Three-index conditions on a few orbitals: singlet diaminocarbene (H₂NCNH₂), (10e, 10o)

The model geometry, chosen for the singlet, is planar C2v, with these bond lengths in Å: each C–N 1.34; N1–H1, N2–H3 1.02; N1–H2, N2–H4 1.01. Angles: N2–C–N1 113°, H1–N1–C 125°, H2–N1–C 119°. Dihedral: N2–C–N1–H1 0°. H is the Coulomb Hamiltonian of 10 electrons in the 10 natural orbitals of a ¹A₁ CASSCF/cc-pVDZ solution, with 7 inner orbitals (4 a₁, 1 a₂, 2 b₂) kept full. This finite model is defined by its integrals in double precision, and its lower bounds say nothing about the continuum.

Orbitals (C2v labels; main atomic weights):
1 (a₁): σ(C–N); N 2p 32%, C 2p 30%, N 2s 25%
2 (b₂): σ(C–N); N 2p 33%, N 2s 28%, C 2p 27%
3 (b₁): π(C–N); N 2p 73%, C 2p 26%
4 (a₁): σ(N1–H1, N2–H3); N 2p 53%, H1/H3 1s 35%
5 (b₂): σ(C–N, N–H); N 2p 57%, H1/H3 1s 30%
6 (a₁): σ*(N1–H1, N2–H3); H1/H3 1s 47%, N 2p 20%
7 (b₂): σ*(N1–H1, N2–H3); H1/H3 1s 55%, N 2p 19%
8 (a₁): σ*(C–N); N 2p 33%, C 2s 32%, C 2p 18%
9 (b₁): π*(C–N); C 2p 68%, N 2p 26%
10 (b₂): σ*(C–N); C 2p 50%, N 2p 32%

The determinant Φ with occupations |2222200000⟩ lies at −149.0620 hartree. E is H's lowest singlet eigenvalue, in millihartree (mEh) from there, and −E will be called the correlation energy. On which orbitals must T1 and T2′ be imposed to mend the DQG lower bound?

Energy bounds are rounded outwards (lower ones down, upper ones up). The gaps and percentages that follow come from the printed numbers.

⟨H⟩ is linear in the one- and two-electron density matrices (the moments), so its minimum under conditions that every state obeys is a lower bound, here certified in interval arithmetic. The minimizing moments are called the optimum. With annihilators a, occupations n = a†a and their total N, ⟨B†B⟩ ≥ 0 for any linear combination B of monomials aa (D), a†a† (Q) or a†a (G). For aaa (T1) or a†aa (T2), the three-electron terms cancel in ⟨B†B + BB†⟩ ≥ 0. T2′ is ⟨B†B + CC†⟩ ≥ 0, where C is of type a†aa and B adds single annihilators to it. The moments are spin-invariant, and obey the sum rules ⟨X(N − 10)⟩ = ⟨XS_z⟩ = 0 for X = 1 or a†a.

Full CI (5,068 ¹A₁ functions) gives a state Ψ with the leading weights |2222200000⟩ 0.958, |2221111000⟩ 0.0044, |2202200020⟩ 0.0038, |2112200011⟩ 0.0017, |1212200110⟩ 0.0015, |2212100011⟩ 0.0015 and occupations 1.986, 1.984, 1.984, 1.980, 1.980, 0.020, 0.019, 0.017, 0.017, 0.014. Ψ proves E ≤ −98.001 and is numerically exact, so a lower bound's gap to that is its own slack. DQG gives E ≥ −107.17 in 1.3 s, a gap of 9.169 mEh, or 9.4% of the correlation energy.

Restricted to k orbitals, T1 and T2′ are matrices with one row for each operator, or k(2k² − k + 1) spin-adapted rows. The DQG optimum, with (uncertified) occupations 1.983, 1.982, 1.979, 1.979, 1.979, 0.020, 0.020, 0.019, 0.021, 0.017, violates them by over 10⁻⁵ on 1 of the 45 pairs, 15 of the 120 triples and 78 of the 210 quadruples of orbitals. An eigenvalue is the least value of a condition's mean square over B with coefficients of norm 1. Each line below adds the conditions on one of the most violated sets to DQG, or on all sets of a size at once, as separate matrices.
orbitals | rows | lowest eigenvalue | E ≥ | DQG gap closed
{6,7} | 14 | −0.0030 | −107.17 | 0%
{6,7,8} | 48 | −0.0033 | −107.16 | 0.1%
{2,6,7} | 48 | −0.0032 | −107.17 | 0%
{5,6,7} | 48 | −0.0031 | −107.16 | 0.1%
{6,7,8,10} | 116 | −0.0038 | −107.15 | 0.2%
{1,2,6,7} | 116 | −0.0037 | −107.16 | 0.1%
{2,6,7,8} | 116 | −0.0035 | −107.16 | 0.1%
{5,6,7,8} | 116 | −0.0035 | −107.16 | 0.1%
all pairs | 630 | – | −107.17 | 0%
all triples | 5760 | – | −107.07 | 1.1%

Now grow the best of those quadruples, 6, 7 [σ*(N1–H1, N2–H3)] and 8, 10 [σ*(C–N)], by adding each time the orbital that exposes the lowest eigenvalue. The DQG optimum violates T2′ on the set. Take B₁ = n₆↑a₇↑, B₂ = n₇↓a₇↑ and B₃ = a†₇↓a₆↓a₆↑ (braces are anticommutators).
rounded mean of | Ψ | DQG
{B₁†, B₁} = n₆↑n₇↑ + n₆↑(1−n₇↑) = n₆↑ | 0.0099 | 0.0102
{B₂†, B₂} = n₇↑n₇↓ + (1−n₇↑)n₇↓ | 0.0093 | 0.0099
{B₃†, B₃} = n₆↑n₆↓(1−n₇↓) + (1−n₆↑)(1−n₆↓)n₇↓ | 0.0093 | 0.0045
{B₁†, B₂} = n₆↑n₇↑n₇↓ + n₆↑(1−n₇↑)n₇↓ = n₆↑n₇↓ | 0.0036 | 0.0059
{B₁†, B₃} = −a†₇↓a₆↓a₆↑a†₆↑a†₇↑a₆↑ = −a†₇↑a†₇↓a₆↓a₆↑ | −0.0036 | −0.0039
{B₂†, B₃} = a†₇↑a†₇↓a₇↓a†₇↓a₆↓a₆↑ = a†₇↑a†₇↓a₆↓a₆↑ | 0.0036 | 0.0039
For B = B₁ − B₂ + B₃, the last column gives ⟨B†B + BB†⟩ = 0.0102 + 0.0099 + 0.0045 − 2×0.0059 − 2×0.0039 − 2×0.0039 = −0.0028, against 0.0069 in Ψ. With 116 rows on {6,7,8,10} (1.3 s), E ≥ −107.15: 0.2% of the DQG gap is closed.

Adding orbital 1, 2, 3, 4, 5 or 9 would expose an eigenvalue of −0.00059, −0.00078, −0.00005, −0.00082, −0.00038 or −0.00004, so 4 [σ(N1–H1, N2–H3)] is next. With 230 rows on {4,6,7,8,10} (1.6 s), E ≥ −107.15: 0.2% of the DQG gap is closed.

Adding orbital 1, 2, 3, 5 or 9 would expose an eigenvalue of −0.0018, −0.0024, −0.00009, −0.0031 or −0.00008, so 5 [σ(C–N, N–H)] is next. The previous optimum violates T1 on the enlarged set. Take B₁ = a₁₀↑a₇↑a₄↑, B₂ = a₈↑a₇↑a₅↑ and B₃ = a₇↑a₆↑a₅↑.
rounded mean of | Ψ | optimum
{B₁†, B₁} = n₄↑n₇↑n₁₀↑ + (1−n₄↑)(1−n₇↑)(1−n₁₀↑) = 1 − n₄↑ − n₇↑ − n₁₀↑ + n₄↑n₇↑ + n₄↑n₁₀↑ + n₇↑n₁₀↑ | 0.00581 | 0.00407
{B₂†, B₂} = n₅↑n₇↑n₈↑ + (1−n₅↑)(1−n₇↑)(1−n₈↑) | 0.00523 | 0.00233
{B₃†, B₃} = n₅↑n₆↑n₇↑ + (1−n₅↑)(1−n₆↑)(1−n₇↑) | 0.00344 | 0.00208
{B₁†, B₂} = [n₇↑ + (1−n₇↑)]a†₄↑a†₁₀↑a₈↑a₅↑ = a†₄↑a†₁₀↑a₈↑a₅↑ | −0.00229 | −0.00198
{B₁†, B₃} = −[n₇↑ + (1−n₇↑)]a†₄↑a†₁₀↑a₆↑a₅↑ = −a†₄↑a†₁₀↑a₆↑a₅↑ | −0.00103 | −0.00092
{B₂†, B₃} = −[n₅↑n₇↑ − (1−n₅↑)(1−n₇↑)]a†₈↑a₆↑ = (1 − n₅↑ − n₇↑)a†₈↑a₆↑ | −0.00164 | −0.00212
For B = B₁ + B₂ + B₃, the last column gives ⟨B†B + BB†⟩ = 0.00407 + 0.00233 + 0.00208 − 2×0.00198 − 2×0.00092 − 2×0.00212 = −0.00156, against 0.00456 in Ψ. With 402 rows on {4,5,6,7,8,10} (2.4 s), E ≥ −106.77: 4.4% of the DQG gap is closed.

Adding orbital 1, 2, 3 or 9 would expose an eigenvalue of −0.0024, −0.0032, −0.00047 or −0.00027, so 2 [σ(C–N)] is next. The previous optimum violates T1 on the enlarged set. Take B₁ = a₁₀↑a₈↑a₅↑ and B₂ = a₁₀↑a₈↑a₂↑.
rounded mean of | Ψ | optimum
{B₁†, B₁} = n₅↑n₈↑n₁₀↑ + (1−n₅↑)(1−n₈↑)(1−n₁₀↑) = 1 − n₅↑ − n₈↑ − n₁₀↑ + n₅↑n₈↑ + n₅↑n₁₀↑ + n₈↑n₁₀↑ | 0.0063 | 0.0055
{B₂†, B₂} = n₂↑n₈↑n₁₀↑ + (1−n₂↑)(1−n₈↑)(1−n₁₀↑) | 0.0032 | 0.0028
{B₁†, B₂} = [n₈↑n₁₀↑ − (1−n₈↑)(1−n₁₀↑)]a†₅↑a₂↑ = −(1 − n₈↑ − n₁₀↑)a†₅↑a₂↑ | −0.0035 | −0.0049
In the last column the cross term's size exceeds the Cauchy–Schwarz limit √(0.0055×0.0028) = 0.0039. For B = B₁ + B₂, ⟨B†B + BB†⟩ = 0.0055 + 0.0028 − 2×0.0049 = −0.0015, against 0.0025 in Ψ. With 644 rows on {2,4,5,6,7,8,10} (4.3 s), E ≥ −105.70: 16% of the DQG gap is closed.

Adding orbital 1, 3 or 9 would expose an eigenvalue of −0.0032, −0.00063 or −0.00037, so 1 [σ(C–N)] is next. The previous optimum violates T1 on the enlarged set. Take B₁ = a₈↑a₂↑a₁↑, B₂ = a₆↑a₄↑a₂↑ and B₃ = a₇↑a₅↑a₂↑.
rounded mean of | Ψ | optimum
{B₁†, B₁} = n₁↑n₂↑n₈↑ + (1−n₁↑)(1−n₂↑)(1−n₈↑) = 1 − n₁↑ − n₂↑ − n₈↑ + n₁↑n₂↑ + n₁↑n₈↑ + n₂↑n₈↑ | 0.00396 | 0.00419
{B₂†, B₂} = n₂↑n₄↑n₆↑ + (1−n₂↑)(1−n₄↑)(1−n₆↑) | 0.00499 | 0.00415
{B₃†, B₃} = n₂↑n₅↑n₇↑ + (1−n₂↑)(1−n₅↑)(1−n₇↑) | 0.00413 | 0.00349
{B₁†, B₂} = −[n₂↑ + (1−n₂↑)]a†₁↑a†₈↑a₆↑a₄↑ = −a†₁↑a†₈↑a₆↑a₄↑ | 0.00195 | 0.00223
{B₁†, B₃} = −[n₂↑ + (1−n₂↑)]a†₁↑a†₈↑a₇↑a₅↑ = −a†₁↑a†₈↑a₇↑a₅↑ | −0.00120 | −0.00134
{B₂†, B₃} = [n₂↑ + (1−n₂↑)]a†₄↑a†₆↑a₇↑a₅↑ = a†₄↑a†₆↑a₇↑a₅↑ | 0.00286 | 0.00272
For B = B₁ − B₂ + B₃, the last column gives ⟨B†B + BB†⟩ = 0.00419 + 0.00415 + 0.00349 − 2×0.00223 − 2×0.00134 − 2×0.00272 = −0.00075, against 0.00106 in Ψ.
The previous optimum violates T2′ on the enlarged set. Take B₁ = a†₈↓a₇↑a₄↑, B₂ = a†₈↓a₁₀↑a₁↑, B₃ = a†₈↓a₆↑a₅↑ and B₄ = a†₈↓a₈↑a₂↑.
rounded mean of | Ψ | optimum
{B₁†, B₁} = n₄↑n₇↑(1−n₈↓) + (1−n₄↑)(1−n₇↑)n₈↓ = n₈↓ + n₄↑n₇↑ − n₄↑n₈↓ − n₇↑n₈↓ | 0.007538 | 0.008026
{B₂†, B₂} = n₁↑(1−n₈↓)n₁₀↑ + (1−n₁↑)n₈↓(1−n₁₀↑) | 0.006279 | 0.007421
{B₃†, B₃} = n₅↑n₆↑(1−n₈↓) + (1−n₅↑)(1−n₆↑)n₈↓ | 0.006875 | 0.006346
{B₄†, B₄} = n₂↑n₈↑(1−n₈↓) + (1−n₂↑)(1−n₈↑)n₈↓ | 0.005092 | 0.003834
{B₁†, B₂} = [(1−n₈↓) + n₈↓]a†₄↑a†₇↑a₁₀↑a₁↑ = a†₄↑a†₇↑a₁₀↑a₁↑ | 0.001182 | 0.001399
{B₁†, B₃} = [(1−n₈↓) + n₈↓]a†₄↑a†₇↑a₆↑a₅↑ = a†₄↑a†₇↑a₆↑a₅↑ | 0.003314 | 0.003321
{B₁†, B₄} = [(1−n₈↓) + n₈↓]a†₄↑a†₇↑a₈↑a₂↑ = a†₄↑a†₇↑a₈↑a₂↑ | 0.001812 | 0.001816
{B₂†, B₃} = [(1−n₈↓) + n₈↓]a†₁↑a†₁₀↑a₆↑a₅↑ = a†₁↑a†₁₀↑a₆↑a₅↑ | −0.001757 | −0.002137
{B₂†, B₄} = [(1−n₈↓) + n₈↓]a†₁↑a†₁₀↑a₈↑a₂↑ = a†₁↑a†₁₀↑a₈↑a₂↑ | −0.002546 | −0.002677
{B₃†, B₄} = [(1−n₈↓) + n₈↓]a†₅↑a†₆↑a₈↑a₂↑ = a†₅↑a†₆↑a₈↑a₂↑ | −0.001220 | −0.001194
For B = 2B₁ − 2B₂ − 2B₃ − 3B₄, the last column gives ⟨B†B + BB†⟩ = 4×0.008026 + 4×0.007421 + 4×0.006346 + 9×0.003834 − 8×0.001399 − 8×0.003321 − 12×0.001816 − 8×0.002137 − 12×0.002677 − 12×0.001194 = −0.001422, against 0.011636 in Ψ. With 968 rows on {1,2,4,5,6,7,8,10} (11 s), E ≥ −102.08: 56% of the DQG gap is closed.

Adding orbital 3 or 9 would expose an eigenvalue of −0.0016 or −0.0014, so 3 [π(C–N)] is next. With 1,386 rows on {1,2,3,4,5,6,7,8,10} (15 s), E ≥ −101.21: 65% of the DQG gap is closed.

Orbital 9 [π*(C–N)] comes last. The previous optimum violates T1 on the enlarged set. Take B₁ = a₉↓a₉↑a₁↑ and B₂ = a₉↑a₆↓a₃↑.
rounded mean of | Ψ | optimum
{B₁†, B₁} = n₁↑n₉↑n₉↓ + (1−n₁↑)(1−n₉↑)(1−n₉↓) = 1 − n₁↑ − n₉↑ − n₉↓ + n₁↑n₉↑ + n₁↑n₉↓ + n₉↑n₉↓ | 0.00946 | 0.00997
{B₂†, B₂} = n₃↑n₆↓n₉↑ + (1−n₃↑)(1−n₆↓)(1−n₉↑) | 0.00054 | −0.00010
{B₁†, B₂} = −[n₉↑ + (1−n₉↑)]a†₁↑a†₉↓a₆↓a₃↑ = −a†₁↑a†₉↓a₆↓a₃↑ | −0.00110 | −0.00163
The last column's −0.00010 for B₂ is already impossible, and the cross term makes it worse. For B = B₁ + 4B₂, ⟨B†B + BB†⟩ = 0.00997 − 16×0.00010 − 8×0.00163 = −0.00467, against 0.00930 in Ψ.
The previous optimum violates T2′ on the enlarged set. Take B₁ = a†₉↓a₈↑a₃↑ and B₂ = a†₈↓a₉↑a₃↑.
rounded mean of | Ψ | optimum
{B₁†, B₁} = n₃↑n₈↑(1−n₉↓) + (1−n₃↑)(1−n₈↑)n₉↓ = n₉↓ + n₃↑n₈↑ − n₃↑n₉↓ − n₈↑n₉↓ | 0.01098 | 0.01112
{B₂†, B₂} = n₃↑(1−n₈↓)n₉↑ + (1−n₃↑)n₈↓(1−n₉↑) | 0.00046 | 0.00001
{B₁†, B₂} = −[n₃↑ + (1−n₃↑)]a†₈↑a†₈↓a₉↓a₉↑ = −a†₈↑a†₈↓a₉↓a₉↑ | −0.00111 | −0.00175
In the last column the cross term's size exceeds the Cauchy–Schwarz limit √(0.01112×0.00001) = 0.00033. For B = B₁ + 4B₂, ⟨B†B + BB†⟩ = 0.01112 + 16×0.00001 − 8×0.00175 = −0.00272, against 0.00946 in Ψ. With 1,910 rows on {1,2,3,4,5,6,7,8,9,10} (24 s), E ≥ −98.223: 98% of the DQG gap is closed, and 0.222 mEh (0.23% of the correlation energy) is left.

So 8 of the 10 orbitals, with 51% of the rows, bring 57% of what all 10 gain.